Delsarte–Yudin and Cohn–Woo three-point bounds for 15 particles on the sphere S² with the Gaussian core exp(−5r²)

N = 15 classical particles lie on the unit sphere in ℝ³, and r is the chord between two. The energy E sums exp(−5r²) over all 105 pairs, and E₀ is its minimum.

Bounds are rounded outwards (lower ones down, upper ones up). The percentages that pairs and triples leave or close come from the printed bounds.

With t = x·y = 1 − r²/2, a pair has f(t) = exp(10t − 10). The zonal polynomials of S² are P₁ = t, P₂ = (3t² − 1)/2, P₃ = (5t³ − 3t)/2, P₄ = (35t⁴ − 30t² + 3)/8, P₅ = (63t⁵ − 70t³ + 15t)/8, P₆ = (231t⁶ − 315t⁴ + 105t² − 5)/16, … By the addition theorem, each structure factor S_k = 1 + (2/15) Σ_pairs P_k(t) is a sum of squares. For h = Σ c_k P_k,
E = 112.5 c₀ − 7.5 h(1) + Σ_pairs (f − h) + 7.5 Σ_(k≥1) c_k S_k,
so E₀ ≥ 112.5 c₀ − 7.5 h(1) if h ≤ f and c₁, c₂, … ≥ 0.

Where should h touch f? The uniform moments are ⟨t^j⟩ = 0, 1/3, 0, 1/5, 0, 1/7, … If S₁ to S_m vanished, a particle's 14 partners would have Σ t^j = 15⟨t^j⟩ − 1 = −1, 4, −1, 2, −1, 8/7, … up to j = m. Rule m, the Gauss or Radau quadrature for these sums, puts w partners at each root t of a polynomial. As f's derivatives are nonnegative, its Hermite interpolant there is an h ≤ f. Each has c_k ≥ 0, and proves E₀ ≥ 7.5 Σ w f. The last column is the rule's own 1 + Σ w P_(m+1)(t), which no real configuration can make negative. All entries are calculated from the unrounded t and w.
m | polynomial | t (w) | f(t) | lower bound | S_(m+1)
1 | 14t + 1 | −1/14 (14) | 2.223×10⁻⁵ | 0.002 | −5.9
2 | (t + 1)(13t − 3) | −1 (3.44), 3/13 (10.56) | 2.061×10⁻⁹, 0.0004563 | 0.036 | −5.8
3 | 11t² + 2t − 3 | −0.621 (6.74), 0.439 (7.26) | 9.122×10⁻⁸, 0.003668 | 0.199 | −3.2
4 | (t + 1)(15t² − 2t − 3) | −1 (1.43), −0.385 (6.74), 0.519 (5.83) | 2.061×10⁻⁹, 9.614×10⁻⁷, 0.008133 | 0.355 | −2.1
5 | 10t³ + 5t² − 4t − 1 | −0.836 (3.1), −0.217 (5.76), 0.552 (5.14) | 1.068×10⁻⁸, 5.197×10⁻⁶, 0.01136 | 0.4379 | 0.83
At m = 6, the rule has a root outside (−1, 1). Rule 5 has S₇ = 5.4, S₈ = 0.34, S₉ = −1.3, S₁₀ = 1.2, S₁₁ = 0.32. Imposing S_k ≥ 0 up to k = 20 gives 0.4487.

For an explicit h of degree 5, round the nodes to −0.85, −0.85, −0.2, −0.2, 0.55, 0.55 (doubled where h is tangent). Calculated unrounded and shown to 6 decimals (or to one digit where that would give 0), f's divided differences are
order 0: 9×10⁻⁹, 9×10⁻⁹, 0.000006, 0.000006, 0.011109, 0.011109
order 1: 9×10⁻⁸, 0.000009, 0.000061, 0.014804, 0.11109
order 2: 0.000014, 0.00008, 0.019656, 0.128382
order 3: 0.000101, 0.013983, 0.144967
order 4: 0.009916, 0.09356
order 5: 0.059746
h = 9×10⁻⁹ + (9×10⁻⁸)(t + 0.85) + 0.000014(t + 0.85)² + 0.000101(t + 0.85)²(t + 0.2) + 0.009916(t + 0.85)²(t + 0.2)² + 0.059746(t + 0.85)²(t + 0.2)²(t − 0.55)
= −0.000638 − 0.006333t − 0.011562t² + 0.038101t³ + 0.102522t⁴ + 0.059746t⁵
= 0.016012 + 0.042133 P₁ + 0.050876 P₂ + 0.041794 P₃ + 0.023433 P₄ + 0.007587 P₅.
Here f − h = (t + 0.85)²(t + 0.2)²(t − 0.55)² f⁽⁶⁾(ξ)/720 ≥ 0, h(1) = 0.18184 and E₀ ≥ 0.437.

Could real particles follow rule 5? Call its shells A, B, C. The polynomials ℓ_a = Σ ℓ_ak P_k that are 1 on shell a and 0 on the others are 0.2488 − 0.3907 P₁ + 0.7764 P₂, 0.2691 − 0.5953 P₁ − 1.4011 P₂, 0.4821 + 0.986 P₁ + 0.6247 P₂. Sums of their products would be uniform averages, so a pair in shell c, at t, would carry 15 Σ ℓ_ak ℓ_bk P_k(t)/n_k − ℓ_a(1)δ_bc − ℓ_b(1)δ_ac triangles with the other sides a and b, where n_k = 1, 3, 5 counts harmonics. The table uses the unrounded t and ℓ, and takes each triangle on one of its sides.
ab on c | Gram determinant | count
AA on A | −2.261 | 0.011
AB on A | −0.746 | −0.025
AC on A | 0.07 | 2.112
BB on A | 0.129 | 2.828
BC on A | 0.15 | 2.962
CC on A | −0.818 | 0.065
BB on B | 0.839 | 1.627
BC on B | 0.653 | 1.617
CC on B | 0.211 | 1.929
CC on C | 0.422 | 1.935
The count is negative for AB on A. The count is positive, although a negative determinant forbids the triangle, for AA on A and CC on A.

For three distinct particles x, y, z let u = x·y, v = x·z, p = y·z − uv and q = (1 − u²)(1 − v²). The zonal polynomials of the azimuths about x become Q₀ = 1, Q₁ = p, Q₂ = 2p² − q, Q₃ = 4p³ − 3pq, Q₄ = 8p⁴ − 8p²q + q², Q₅ = 16p⁵ − 20p³q + 5pq², … Averaged over triples, M_k[i, j] = 13⟨u^i v^j Q_k⟩ + ⟨u^(i+j) (1 − u²)^k⟩ is positive semidefinite, by the same addition theorem, and the Gram determinant requires q ≥ p². A semidefinite program adds this up to total degree D, and interval arithmetic verifies its bound.
D | moments | nearest shells t (w) with w > 0.06, uncertified | lower bound | seconds
10 | 66 | …, −0.54 (0.6), −0.32 (2.9), −0.11 (2.2), −0.04 (0.7), 0.56 (5) | no gain | 0.97
12 | 101 | …, −0.35 (2.7), −0.12 (3.1), 0.24 (0.2), 0.54 (2.9), 0.58 (2.1) | 0.4569 | 1.1
14 | 146 | …, −0.36 (2.6), −0.14 (3.2), 0.3 (0.4), 0.55 (4.1), 0.62 (0.7) | 0.4659 | 2.6
16 | 203 | …, −0.45 (1.6), −0.2 (3.8), 0.05 (0.7), 0.41 (0.9), 0.57 (4.2) | 0.4762 | 7.3

The best of 1000 numerical descents has, numerically, the point group D3, 3 kinds of site (6 + 6 + 3) and the Delaunay coordinations 5 (×12), 6 (×3), with t from −0.906 to 0.641. Its verified energy gives 0.4762 ≤ E₀ ≤ 0.4901. Pairs alone leave 8.4% of the upper bound. Triples close 0% of that at D = 10, 19.8% at D = 12, 41.5% at D = 14 and 66.4% at D = 16, leaving 2.8%.

At D = 14 the gain over pairs (uncertified) falls to 92% without M₀, under 1% without M₁, 29% without M₂, 33% without M₃, 71% without M₄ and 67% without M₅. It stays above 95% without q ≥ p². These tests don't cover the other constraints. At D = 16, S₁ to S₉ are 0.00019, 0.0096, 0.00028, 0.012, 0.0035, 1.4, 4.0, 0.46, 0.18 in the relaxed optimum and 0, 0.0069, 0.0062, 0.031, 0.0025, 1.4, 4.0, 0.44, 0.096 in the trial. On the trial, the certificate's slack comes from penalized triangles (42%), M₁ (21%), M₄ (9%), M₅ (8%), M₂ (8%), M₃ (7%) and smaller terms (5%).